The Hartree–Fock weight in sextet CrCl, from energy moments

CrCl has a bond of 2.21 Å, with z pointing from Cr to Cl. Ĥ is the Coulomb Hamiltonian of 13 electrons (28 more are frozen) in 10 orbitals: 9σ² 10σ² 4π⁴ 11σ¹ 5π² 1δ² of Hartree–Fock (ROHF) in def2-TZVP, and the virtual combination closest to the MINAO space. Its rounded integrals define a finite-basis problem, not the continuum one. Energies are in mEh, with totals counted from E(ROHF) = −1502.897 Eh. The spin-averaged Fock levels are 9σ −989 (95% on Cl), 10σ −428 (92% on Cl), 4π −396 (99% on Cl), 11σ −49 (100% on Cr), 5π −37 (99% on Cr), 1δ −31 (100% on Cr) and 12σ 161 (88% on Cr). Percentages are uncertified weights of orbitals on atoms and, below, of vectors in excitations i → a of the ROHF determinant (only the largest are listed).

ψ is the lowest of 522 ⁶A₁ states (in C₂v), with energy E₀. Bound w = |⟨Φ|ψ⟩|², for the ROHF determinant Φ, from its Lanczos coefficients a_k (diagonal) and b_k, which encode its energy moments, and a sharp floor under the second level. Bounds are rounded outwards. Widths are taken from the printed bounds; other table entries, intermediate steps and diagnostics use unrounded values.

As exceptions, (V/D)², the share of the variance and the share of the slack come from the printed numbers.

The second ⁶A₁ level (97% 11σ → 12σ), rounded down, is β = 93. A verified Cholesky factorization of Ĥ − β plus a rank-one term proves that only ψ lies below it (this step needs the whole matrix, and is not timed below). So w is Φ's whole weight below 93. These are the heaviest excitations in ψ, each with the norm V and mean energy D of its part of ĤΦ, and the first-order weight (V/D)² (all uncertified):
excitation | coupling V | energy D | (V/D)² | weight in ψ
10σ → 12σ | 29 | 405 | 0.0051 | 0.0083
10σ² → 12σ² | 31 | 1049 | 0.00087 | 0.0013
10σ 11σ → 12σ² | 20 | 475 | 0.0018 | 0.0011
4π 11σ → 5π 12σ | 16 | 565 | 0.00080 | 0.0010
10σ → 11σ | 0 | – | 0 | 0.00068

Their V² make up 67% of the variance, b₁² = 60.51². With a₁ = 0, Cantelli's inequality gives w ≥ 93²/(93² + 60.51²) ≈ 0.702. Next, a₂ = 1029.26, so the Ritz values are 514.63 ∓ √(514.63² + 60.51²) = −3.55 and 1032.81. As E₀ is below the first, averaging (Ĥ − 1032.81)² in Φ gives w ≤ (60.51² + 1032.81²)/1036.36² ≈ 0.997 (Gauss). For the other side, the pivots of the Lanczos matrix minus β start from d₁ = −93, with d₂ = 1029.26 − 93 + 60.51²/93 = 975.6. Closing the chain with a* = β + b₂²/d₂ = 93 + 644.94²/975.6 = 519.4 makes β an eigenvalue, with the levels −13.9, 93 and 1469.5 (Gauss–Radau) and the lowest eigenvector (1, −0.2299, 0.2781). No spectrum with these moments has less weight below β (Chebyshev–Markov–Stieltjes), so w ≥ 1/(1 + 0.2299² + 0.2781²) ≈ 0.884.

Repeating this for 10 steps (1 ms to find a_k and b_k), the lowest levels also enclose E₀ (Lehmann, Ritz). The last column uses the uncertified w = 0.98585:
k | a_k | b_k | d_k | a* | E₀ ≥ | E₀ ≤ | w ≥ | w ≤ | width/(1 − w)
1 | 0 | 61 | −93 | 54 | −39.4 | 0 | 0.702 | 1 | 21
2 | 1029 | 645 | 976 | 519 | −14.0 | −3.5 | 0.884 | 0.997 | 8.0
3 | 1556 | 817 | 1036 | 736 | −8.8 | −4.7 | 0.939 | 0.993 | 3.8
4 | 2044 | 1257 | 1308 | 1301 | −7.4 | −5.2 | 0.958 | 0.991 | 2.3
5 | 3257 | 1411 | 1956 | 1111 | −6.48 | −5.47 | 0.971 | 0.989 | 1.3
6 | 3163 | 1698 | 2052 | 1498 | −6.09 | −5.57 | 0.9778 | 0.9876 | 0.69
7 | 3864 | 1784 | 2365 | 1438 | −5.88 | −5.61 | 0.9817 | 0.9871 | 0.38
8 | 3579 | 1616 | 2140 | 1314 | −5.77 | −5.64 | 0.9840 | 0.9868 | 0.20
9 | 3369 | 1638 | 2055 | 1399 | −5.716 | −5.653 | 0.9851 | 0.9867 | 0.11
10 | 3905 | 2801 | 2506 | 3225 | −5.700 | −5.658 | 0.9855 | 0.9866 | 0.078

At k = 3, 87% of the slack is in the lower bound, whose spectrum puts 0.057 at 93. The true second level has 0.0015, and the heaviest excited levels have 0.0015 at 93 (97% 11σ → 12σ), 0.0063 at 268 (55% 10σ → 12σ) and 0.0015 at 285 (71% 10σ → 12σ), uncertified. Lowering β to 44 or 14 would leave w ≥ 0.821 or 0.418. Knowing E₀ = −5.69 would give Eckart's w ≥ 93/98.69 ≈ 0.942, and Gordon's w ≤ 1/(1 + (5.69/60.51)²) ≈ 0.992, and then [0.971, 0.989] at k = 2, [0.9798, 0.9869] at k = 3 and [0.9830, 0.9866] at k = 4.

Varying Cr–Cl, with new orbitals each time:
Cr–Cl | b₁ | a₂ | b₂ | β | w ≥ (Cantelli) | w at k = 2 | w later | heaviest excitation
1.90 Å | 83 | 1283 | 686 | 99 | 0.587 | [0.858, 0.996] | [0.9850, 0.9884] at k = 7 | 0.62% 10σ → 12σ
2.21 Å | 61 | 1029 | 645 | 93 | 0.702 | [0.884, 0.997] | [0.9840, 0.9868] at k = 8 | 0.83% 10σ → 12σ
2.40 Å | 54 | 1035 | 626 | 76 | 0.665 | [0.874, 0.998] | [0.9868, 0.9898] at k = 8 | 0.59% 10σ → 12σ
2.70 Å | 43 | 1018 | 599 | 56 | 0.630 | [0.864, 0.999] | [0.9887, 0.9929] at k = 8 | 0.39% 10σ → 12σ